11 to 38 fermions held together by a Yukawa potential

N identical fermions move in the three-dimensional continuum at zero total momentum, with H = Σpᵢ²/2m + Σv(rᵢⱼ) over all pairs and v(r) = −exp(−0.2r)/r. Units are ħ = m = 1. They have four spin states. Bound the bottom E of the spectrum when these hold 4 + 3 + 2 + 2, 10 + 9 + 9 + 8 or 14 + 9 + 8 + 7 particles.

Bounds are rounded outwards (lower ones down, upper ones up), with each boson energy in the summary rounded up. Gaps come from the printed numbers.

Pairs. At zero total momentum H is the sum over pairs of ap² + v with a = 2/N (Hall–Post), so an even pair is above that operator's lowest even level, and an odd pair above its lowest odd one (0 if there is none). Even pairs outnumber odd ones by at most Σ(column − row) over the Young diagram whose columns are the spin populations.
Stars. H is also half the sum, over each choice of a central particle, of the others moving independently around it in ap² + v with a = 1/(N − 1) (Lévy-Leblond). They must fill its levels by Pauli's rule. Let Fₙ be the sum of the lowest n states; labels such as 1p count the levels within a partial wave. A spin state with n particles then contributes [(N − n)Fₙ + nFₙ₋₁]/2.
Upper bounds come from determinants of oscillator orbitals, the lowest being exp(−r²/2s), filled in the order x, y, z, xx, xy, xz, yy, …. With Q quanta, their internal kinetic energy is (Q + (3/2)(N − 1))/2s, and their potential energy is a sum of Talmi integrals Iₖ, the means of v in the densities r²ᵏ exp(−r²/2s). As v is concave in r², any tangent α + λr² lies above it, and that solvable problem bounds E from the same side (envelope theory).

N = 4 + 3 + 2 + 2. At a = 2/11 the even and odd levels are at least −1.186 and −0.177. The diagram gives 2, so on average at least 26.5 of the 55 pairs are odd, and E ≥ 28.5 × (−1.186) + 26.5 × (−0.177) ≥ −38.50. At a = 1/10 the lowest states are at or above −2.306 (1s), −0.448 (2s) and −0.444 (1p ×3), so E ≥ 3.5 F₄ + 6 F₃ + 10.5 F₂ + 2 F₁ = 3.5 × (−3.642) + 6 × (−3.198) + 10.5 × (−2.754) + 2 × (−2.306) ≥ −65.47. The determinant has Q = 7 and ⟨H⟩ = 11/s + (97/4)I₀ + 23I₁ + (31/4)I₂. At s = 0.415, I₀, I₁, … ≈ −1.057564, −0.6505638, −0.4899235, so ⟨H⟩ ≈ 26.5060 − 44.4058 and E ≤ −17.89. The tangent at r = 1.86 has α ≈ −0.6249 and λ ≈ 0.07349, so E ≤ 55α + 22√(22λ) ≤ −6.39.

N = 10 + 9 + 9 + 8. At a = 1/18 the even and odd levels are at least −4.304 and −0.936. The diagram gives −94, so at least 362 of the 630 pairs are odd, and E ≥ 268 × (−4.304) + 362 × (−0.936) ≥ −1493. At a = 1/35 the lowest states are at or above −8.552 (1s), −1.995 (2s), −1.994 (1p ×3), −0.787 (3s), −0.786 (2p ×3) and −0.784 (1d ×5), so E ≥ 13 F₁₀ + 32 F₉ + 23 F₈ + 4 F₇ = 13 × (−20.458) + 32 × (−19.674) + 23 × (−18.888) + 4 × (−18.102) ≥ −1403. The determinant has Q = 52 and ⟨H⟩ = 52.25/s + (4901/32)I₀ + (4109/16)I₁ + (343/8)I₂ + (1843/16)I₃ + (1983/32)I₄. At s = 0.0963, I₀, I₁, … ≈ −2.381, −1.527, −1.186, −0.9924, −0.8636, so ⟨H⟩ ≈ 543 − 975 and E ≤ −432. The tangent at r = 1.01 has α ≈ −1.295 and λ ≈ 0.4766, so E ≤ 630α + 104.5√(72λ) ≤ −203.

N = 14 + 9 + 8 + 7. At a = 1/19 the even and odd levels are at least −4.554 and −0.998. The diagram gives −130, so on average at least 416.5 of the 703 pairs are odd, and E ≥ 286.5 × (−4.554) + 416.5 × (−0.998) ≥ −1721. At a = 1/37 the lowest states are at or above −9.052 (1s), −2.119 (2s), −2.118 (1p ×3), −0.842 (3s), −0.841 (2p ×3) and −0.839 (1d ×5), so E ≥ 12 F₁₄ + 7 F₁₃ + 14.5 F₉ + 19.5 F₈ + 19.5 F₇ + 3.5 F₆ = 12 × (−25.085) + 7 × (−24.246) + 14.5 × (−20.890) + 19.5 × (−20.049) + 19.5 × (−19.208) + 3.5 × (−18.367) ≥ −1604. The determinant has Q = 60 and ⟨H⟩ = 57.75/s + (1275/8)I₀ + (9405/32)I₁ − (15/4)I₂ + (3525/16)I₃ − (215/8)I₄ + (1921/32)I₅. At s = 0.0983, I₀, I₁, … ≈ −2.3545, −1.5093, −1.1724, −0.98054, −0.85307, −0.76066, so ⟨H⟩ ≈ 587.5 − 1053.2 and E ≤ −465. The tangent at r = 1.05 has α ≈ −1.239 and λ ≈ 0.4236, so E ≤ 703α + 115.5√(76λ) ≤ −215.

Summary. The first bound puts every pair in the even level. The gap is between the best lower bound and the upper one, relative to the size of the lower bound.
N | no Pauli rule | parity | stars | upper bound | gap
4 + 3 + 2 + 2 | −65.23 | −38.50 | −65.47 | −17.89 | 54% (parity)
10 + 9 + 9 + 8 | −2712 | −1493 | −1403 | −432 | 69% (stars)
14 + 9 + 8 + 7 | −3202 | −1721 | −1604 | −465 | 71% (stars)
Subtracting the energy of a Gaussian state of as many bosons proves that antisymmetry costs at least −38.50 + 53.76 = 15.26 for N = 11, −1403 + 2282 = 879 for N = 36 and −1604 + 2696 = 1092 for N = 38.